Is the CCSD density matrix that of any state? Cyanogen chloride (ClCN) with C–N at 2 Å, (10e, 9o)

The model geometry is linear, with these bond lengths in Å: C–Cl 1.63; C–N 1.16. From there C–N is set to 2 Å, the pieces moving rigidly. H is the Coulomb Hamiltonian of 10 electrons in the 9 natural orbitals of a ¹A₁ CASSCF/cc-pVDZ solution, with 10 inner orbitals (6 a₁, 2 b₁, 2 b₂) kept full. This finite model is defined by its integrals in double precision, and its lower bounds say nothing about the continuum.

Orbitals (C2v labels; main atomic weights):
1 (a₁): N 2sσ
2 (a₁): σ(C–Cl); Cl 3p 54%, C 2s 25%
3 (a₁): σ(C–N); N 2p 37%, C 2s 36%
4 (b₁), 5 (b₂): π(C–N); N 2p 60%, C 2p 37%
6 (b₁), 7 (b₂): π*(C–N); C 2p 56%, N 2p 40%
8 (a₁): σ*(C–N); N 2p 61%, C 2s 24%
9 (a₁): σ*(C–Cl); C 2p 43%, Cl 3p 34%

The determinant Φ with occupations |222220000⟩ lies at −551.2961 hartree. E is H's lowest singlet eigenvalue, in millihartree (mEh) from there, and −E will be called the correlation energy. Which positivity conditions do the CCSD moments break, and does that take the CCSD energy below E?

Energy bounds are rounded outwards (lower ones down, upper ones up), and the Hartree–Fock, MP2, CCSD and CCSD(T) energies towards E. The bounds' gaps, and the percentages that follow, come from the printed numbers.

⟨H⟩ is linear in the one- and two-electron density matrices (the moments), so its minimum under conditions that every state obeys is a lower bound, here certified in interval arithmetic. The minimizing moments are called the optimum. With annihilators a, occupations n = a†a and their total N, ⟨B†B⟩ ≥ 0 for any linear combination B of monomials aa (D), a†a† (Q) or a†a (G). For aaa (T1) or a†aa (T2), the three-electron terms cancel in ⟨B†B + BB†⟩ ≥ 0. The moments are spin-invariant, and obey the sum rules ⟨X(N − 10)⟩ = ⟨XS_z⟩ = 0 for X = 1 or a†a.

Full CI (1,436 ¹A₁ functions) gives a state Ψ with the leading weights |222220000⟩ 0.533, |222022000⟩ 0.087, |222200200⟩ 0.087, |222111100⟩ 0.084, |221121010⟩ 0.040, |221210110⟩ 0.040. Ψ proves E ≤ −360.84 and is numerically exact, so a lower bound's gap to that is its own slack. MP2, CCSD (iterated from the CISD amplitudes) and CCSD(T) are floating-point values for the same H, on the restricted Hartree–Fock solution that Φ relaxes to. Its HOMO–LUMO gap is 0.34 hartree. In mEh from Φ, it lies at −79.22, MP2 at −237.06, CCSD at −334.01 and CCSD(T) at −391.74. Counted from Hartree–Fock, as is usual, the correlation energy would be only 281.62 mEh, and the shares of −E below would be 1.3 times as large.

The CCSD moments are symmetrized matrix elements between its left (Λ) and right states. They obey the sum rules and give its energy, but since the two states differ, squares need not be positive. Like the optima, they are uncertified. In this selection, n with no arrow counts both spins, and S is an orbital's spin.
rounded mean of | Ψ | CCSD | DQG+T1+T2 | DQG
n₁ | 1.993 | 1.994 | 1.992 | 1.983
n₂ | 1.978 | 1.980 | 1.975 | 1.963
n₃ | 1.779 | 1.872 | 1.781 | 1.798
n₄ | 1.554 | 1.812 | 1.563 | 1.555
n₅ | 1.554 | 1.636 | 1.563 | 1.555
n₆ | 0.447 | 0.189 | 0.437 | 0.441
n₇ | 0.447 | 0.364 | 0.437 | 0.441
n₈ | 0.227 | 0.134 | 0.230 | 0.229
n₉ | 0.021 | 0.019 | 0.023 | 0.034
a†₆↑a†₆↓a₄↓a₄↑ | −0.304 | −0.240 | −0.296 | −0.286
a†₈↑a†₈↓a₃↓a₃↑ | −0.174 | −0.126 | −0.170 | −0.155
a†₉↑a†₉↓a₂↓a₂↑ | −0.073 | −0.072 | −0.074 | −0.099
S₄·S₅ | −0.065 | −0.043 | −0.066 | −0.088
S₆·S₈ | −0.043 | −0.049 | −0.043 | −0.042

An eigenvalue is the least value of a condition's mean square over B with coefficients of norm 1. For the CCSD moments:
condition | eigenvalue | its operator B
D | −0.043 | 0.92 a₆↓a₆↑ − 0.25 a₈↓a₈↑ + 0.22 a₄↓a₄↑ − 0.17 a₇↓a₇↑ + …
Q | −0.043 | 0.93 a†₄↑a†₄↓ + 0.23 a†₆↑a†₆↓ − 0.17 a†₅↑a†₅↓ − 0.14 a†₃↑a†₃↓ + …
G | −0.091 | 0.51 a†₄↑a₆↑ + 0.51 a†₄↓a₆↓ + 0.38 a†₃↑a₈↑ + 0.38 a†₃↓a₈↓ − 0.19 a†₅↑a₇↑ + …
T1 | −0.041 | 0.86 a₆↓a₆↑a₁↑ + 0.26 a₆↓a₆↑a₃↑ − 0.25 a₈↓a₈↑a₁↑ + 0.21 a₄↓a₄↑a₁↑ − 0.16 a₇↓a₇↑a₁↑ + …
T2 | −0.11 | 0.47 n₆↑a₄↑ + 0.32 n₆↓a₄↑ − 0.31 a†₃↓a₈↓a₄↑ − 0.28 a†₃↑a₈↑a₄↑ − 0.25 a†₄↓a₆↓a₄↑ + …

CCSD violates D, for example on orbitals 4 [π(C–N)] and 6 [π*(C–N)]. Take B₁ = a₄↓a₄↑ and B₂ = a₆↓a₆↑.
rounded mean of | Ψ | CCSD
B₁†B₁ = n₄↑n₄↓ | 0.698 | 0.840
B₂†B₂ = n₆↑n₆↓ | 0.145 | 0.029
B₁†B₂ = a†₄↑a†₄↓a₆↓a₆↑ | −0.304 | −0.240
In the last column the cross term's size exceeds the Cauchy–Schwarz limit √(0.840×0.029) = 0.156. For B = B₁ + 3B₂, ⟨B†B⟩ = 0.840 + 9×0.029 − 6×0.240 = −0.339, against 0.179 in Ψ.

CCSD violates Q, for example on orbitals 4 [π(C–N)] and 6 [π*(C–N)]. Take B₁ = a†₆↑a†₆↓ and B₂ = a†₄↑a†₄↓.
rounded mean of | Ψ | CCSD
B₁†B₁ = (1−n₆↑)(1−n₆↓) = 1 − n₆↑ − n₆↓ + n₆↑n₆↓ | 0.698 | 0.840
B₂†B₂ = (1−n₄↑)(1−n₄↓) = 1 − n₄↑ − n₄↓ + n₄↑n₄↓ | 0.144 | 0.028
B₁†B₂ = a₆↓a₆↑a†₄↑a†₄↓ = a†₄↑a†₄↓a₆↓a₆↑ | −0.304 | −0.240
In the last column the cross term's size exceeds the Cauchy–Schwarz limit √(0.840×0.028) = 0.153. For B = B₁ + 3B₂, ⟨B†B⟩ = 0.840 + 9×0.028 − 6×0.240 = −0.348, against 0.170 in Ψ.

CCSD violates G, for example on orbitals 3 [σ(C–N)], 4 [π(C–N)], 6 [π*(C–N)] and 8 [σ*(C–N)]. Take B₁ = a†₄↑a₆↑ and B₂ = a†₃↑a₈↑.
rounded mean of | Ψ | CCSD
B₁†B₁ = (1−n₄↑)n₆↑ = n₆↑ − n₄↑n₆↑ | 0.178 | 0.066
B₂†B₂ = (1−n₃↑)n₈↑ = n₈↑ − n₃↑n₈↑ | 0.080 | 0.044
B₁†B₂ = a†₆↑a₄↑a†₃↑a₈↑ = −a†₃↑a†₆↑a₈↑a₄↑ | −0.071 | −0.071
In the last column the cross term's size exceeds the Cauchy–Schwarz limit √(0.066×0.044) = 0.054. For B = B₁ + B₂, ⟨B†B⟩ = 0.066 + 0.044 − 2×0.071 = −0.032, against 0.116 in Ψ.

CCSD violates T1, for example on orbitals 1 [N 2sσ], 4 [π(C–N)] and 6 [π*(C–N)]. Take B₁ = a₄↓a₄↑a₁↑ and B₂ = a₆↓a₆↑a₁↑ (braces are anticommutators).
rounded mean of | Ψ | CCSD
{B₁†, B₁} = n₁↑n₄↑n₄↓ + (1−n₁↑)(1−n₄↑)(1−n₄↓) = 1 − n₁↑ − n₄↑ − n₄↓ + n₁↑n₄↑ + n₁↑n₄↓ + n₄↑n₄↓ | 0.696 | 0.837
{B₂†, B₂} = n₁↑n₆↑n₆↓ + (1−n₁↑)(1−n₆↑)(1−n₆↓) | 0.146 | 0.032
{B₁†, B₂} = [n₁↑ + (1−n₁↑)]a†₄↑a†₄↓a₆↓a₆↑ = a†₄↑a†₄↓a₆↓a₆↑ | −0.304 | −0.240
In the last column the cross term's size exceeds the Cauchy–Schwarz limit √(0.837×0.032) = 0.164. For B = B₁ + 3B₂, ⟨B†B + BB†⟩ = 0.837 + 9×0.032 − 6×0.240 = −0.315, against 0.186 in Ψ.

CCSD violates T2, for example on orbitals 1 [N 2sσ], 4 [π(C–N)] and 6 [π*(C–N)]. Take B₁ = a†₁↓a₆↓a₆↑ and B₂ = a†₁↓a₄↓a₄↑.
rounded mean of | Ψ | CCSD
{B₁†, B₁} = (1−n₁↓)n₆↑n₆↓ + n₁↓(1−n₆↑)(1−n₆↓) = n₁↓ − n₁↓n₆↑ − n₁↓n₆↓ + n₆↑n₆↓ | 0.696 | 0.837
{B₂†, B₂} = (1−n₁↓)n₄↑n₄↓ + n₁↓(1−n₄↑)(1−n₄↓) | 0.146 | 0.031
{B₁†, B₂} = [(1−n₁↓) + n₁↓]a†₆↑a†₆↓a₄↓a₄↑ = a†₆↑a†₆↓a₄↓a₄↑ | −0.304 | −0.240
In the last column the cross term's size exceeds the Cauchy–Schwarz limit √(0.837×0.031) = 0.161. For B = B₁ + 3B₂, ⟨B†B + BB†⟩ = 0.837 + 9×0.031 − 6×0.240 = −0.324, against 0.186 in Ψ.

The lower bounds L are:
conditions | L | gap over −E | seconds
DQ | −2967.35 | 722% | 0.2
DQG | −399.11 | 11% | 0.2
DQG+T1 | −382.62 | 6.0% | 0.8
DQG+T1+T2 | −367.60 | 1.9% | 3.8
Each comes with an identity ⟨H⟩ − L = a sum of squares, which holds for any moments that obey the sum rules. Split by condition, the certificates found give, in mEh:
certificate | moments | D | Q | G | T1 | T2 | rounding | ⟨H⟩ − L
DQ | Ψ | 312.62 | 2293.88 | – | – | – | 0.01 | 2606.51
DQ | CCSD | 287.54 | 2345.81 | – | – | – | −0.01 | 2633.34
DQG | Ψ | 2.64 | 7.26 | 28.36 | – | – | 0.01 | 38.27
DQG | CCSD | 3.40 | 11.75 | 49.95 | – | – | 0.00 | 65.10
DQG+T1 | Ψ | 0.14 | 3.12 | 9.75 | 8.75 | – | 0.02 | 21.78
DQG+T1 | CCSD | 0.09 | 6.17 | 34.44 | 7.91 | – | 0.00 | 48.61
DQG+T1+T2 | Ψ | 0.12 | 0.56 | 1.37 | 0.08 | 4.61 | 0.02 | 6.76
DQG+T1+T2 | CCSD | 0.20 | 2.14 | 8.63 | 0.15 | 22.47 | 0.00 | 33.59

CCSD is at least 26.83 mEh above E (about 7.4% of −E), although no state has its moments. DQG+T1 already shows that CCSD(T) is below E, and DQG+T1+T2 puts it at least 24.14 mEh below (about 6.7% of −E). MP2 is at least 123.78 mEh above E (about 34% of −E).